Ground-state phase diagram of the hard-core lattice gas on the close-packed bilayer

The infinite close-packed bilayer consists of the integer points (x, y, z) with z = 0 or 1 and x − y ≡ z mod 3, with metric R² = x² + xy + y² + 2z². Each site has an occupation n = 0 or 1, and H = Σ V nᵢnⱼ − Σ μ nᵢ, counting each pair once, with couplings labelled by symmetry class. No two particles may form a pair of class 1 or 1′.

class | R² | example | pairs per site
1 | 3 | (0,0,0) to (1,1,0), Δz = 0 | 3
1′ | 3 | (0,0,0) to (1,0,1), Δz = ±1 | 3/2
2 | 6 | (0,0,0) to (0,2,1) | 3/2
3 | 9 | (0,0,0) to (3,0,0), Δz = 0 | 3
3′ | 9 | (0,0,0) to (2,1,1), Δz = ±1 | 3

Bound the ground-state energy per site, E₀, for all real V₂, V₃, V₃′ and μ.

With spatial averages θ = ⟨n⟩ and P = ⟨nᵢnⱼ⟩, the energy per site is E = −μθ + (3/2)V₂P₂ + 3V₃P₃ + 3V₃′P₃′. An inequality that holds in every state of a small cluster can be averaged over all the cluster's symmetry images. That makes it a linear constraint on these moments in any configuration, periodic or not. Below, a, b, c, … are the values on a cluster's sites, in order, and brackets give the classes of their pairs.

On the right triangle a (0,0,0), b (3,0,0), c (1,0,1) [ac excluded; bc in class 2; ab in 3], the integer N = a−b+c has ⟨N⟩ = θ and ⟨N²⟩ = 3θ − 2P₂ − 2P₃, so N(N−1) ≥ 0 gives L₁ = θ − P₂ − P₃ ≥ 0.
On the tetrahedron a (0,0,0), b (0,3,0), c (1,0,1), d (−1,1,1) [ac, ad, cd excluded; ab in 3; bc, bd in 3′], N = a−b+c+d has ⟨N⟩ = 2θ and ⟨N²⟩ = 4θ − 2P₃ − 4P₃′, so N(N−1) ≥ 0 gives L₂ = θ − P₃ − 2P₃′ ≥ 0.
On the tetrahedron a (2,−1,0), b (0,0,0), c (3,0,0), d (0,2,1) [ab, ac excluded; bd in 2; bc in 3; ad, cd in 3′], N = a+b+c−d has ⟨N⟩ = 2θ and ⟨N²⟩ = 4θ − 2P₂ + 2P₃ − 4P₃′, so N(N−1) ≥ 0 gives L₃ = θ − P₂ + P₃ − 2P₃′ ≥ 0.
On a (0,0,0), b (1,1,0), c (−1,2,0), d (0,3,0), e (1,0,1), f (−1,1,1), g (0,2,1) [ab, ac, ae, af, bc, bd, be, bg, cd, cf, cg, dg, ef, eg, fg excluded; ag, bf, ce in 2; ad in 3; de, df in 3′], N = a+b+c+d+e+f+g has ⟨N⟩ = 7θ and ⟨N²⟩ = 7θ + 6P₂ + 2P₃ + 4P₃′, so (N−1)(N−2) ≥ 0 gives L₄ = 1 − 7θ + 3P₂ + P₃ + 2P₃′ ≥ 0.
On a (0,0,0), b (1,1,0), c (−1,2,0), d (0,3,0), e (1,0,1), f (−1,1,1), g (2,1,1), k (0,2,1) [ab, ac, ae, af, bc, bd, be, bg, bk, cd, cf, ck, dk, ef, eg, ek, fk, gk excluded; ak, bf, ce, dg in 2; ad, fg in 3; ag, cg, de, df in 3′], N = a+b+c+d+e+f+g+k has ⟨N⟩ = 8θ and ⟨N²⟩ = 8θ + 8P₂ + 4P₃ + 8P₃′, so (N−1)(N−2) ≥ 0 gives L₅ = 1 − 8θ + 4P₂ + 2P₃ + 4P₃′ ≥ 0.

These, with the obvious P₂ ≥ 0, P₃ ≥ 0 and P₃′ ≥ 0, enclose a polytope with 6 vertices. As E is linear, its least value at a vertex bounds E₀ from below.

vertex | k with Lₖ = 0 | θ | P₂ | P₃ | P₃′ | E
I | 1, 2, 3 | 0 | 0 | 0 | 0 | 0
II | 1, 2, 4, 5 | 1/6 | 0 | 1/6 | 0 | (3V₃ − μ)/6
III | 1, 3, 4, 5 | 1/4 | 1/4 | 0 | 0 | (3V₂ − 2μ)/8
IV | 1, 2, 3, 4 | 1/4 | 1/6 | 1/12 | 1/12 | (V₂ + V₃ + V₃′ − μ)/4
V | 5 | 1/8 | 0 | 0 | 0 | −μ/8
VI | 2, 3, 4, 5 | 1/6 | 0 | 0 | 1/12 | (3V₃′ − 2μ)/12

Periodic structures realize these:
I: the empty lattice.
II: particles only where 3x + z ≡ 1 mod 9 (6-site cell).
III: particles only at (0,0,0), (0,2,1), with periods (2,2,0), (−2,4,0) (8-site cell).
IV: particles only where y + 2z ≡ 0 mod 4 (8-site cell).
V: particles only at (1,0,1), with periods (2,2,0), (−2,4,0) (8-site cell).
VI: particles only where 4x − y ≡ 0, 7 mod 18 (12-site cell).

As all 6 are realized, the bound is always exact. A realized vertex is a ground state wherever no adjacent vertex (in brackets) is lower, for example:
IV: μ ≥ V₂ + V₃ + V₃′ (I), 3V₃ + μ ≥ 3V₂ + 3V₃′ (II), V₂ ≥ 2V₃ + 2V₃′ (III), μ ≥ 3V₂ + 3V₃ (VI).
V: μ ≥ 0 (I), 12V₃ ≥ μ (II), 3V₂ ≥ μ (III), 6V₃′ ≥ μ (VI).
VI: 2μ ≥ 3V₃′ (I), 2V₃ ≥ V₃′ (II), 9V₂ ≥ 6V₃′ + 2μ (III), 3V₂ + 3V₃ ≥ μ (IV), μ ≥ 6V₃′ (V).

The last table starts from the box in which each moment has its own range, and admits the Lₖ by cluster size. It counts the region's vertices and those that a structure realizes. The searches whose results were kept took 0.02 s, with candidate clusters and inequalities already listed.

inequalities | vertices | realized | relative volume
none | 16 | 1 | 23700
up to 3 sites | 8 | 1 | 3950
up to 4 sites | 6 | 1 | 823
up to 7 sites | 6 | 5 | 1.06
up to 8 sites | 6 | 6 | 1.00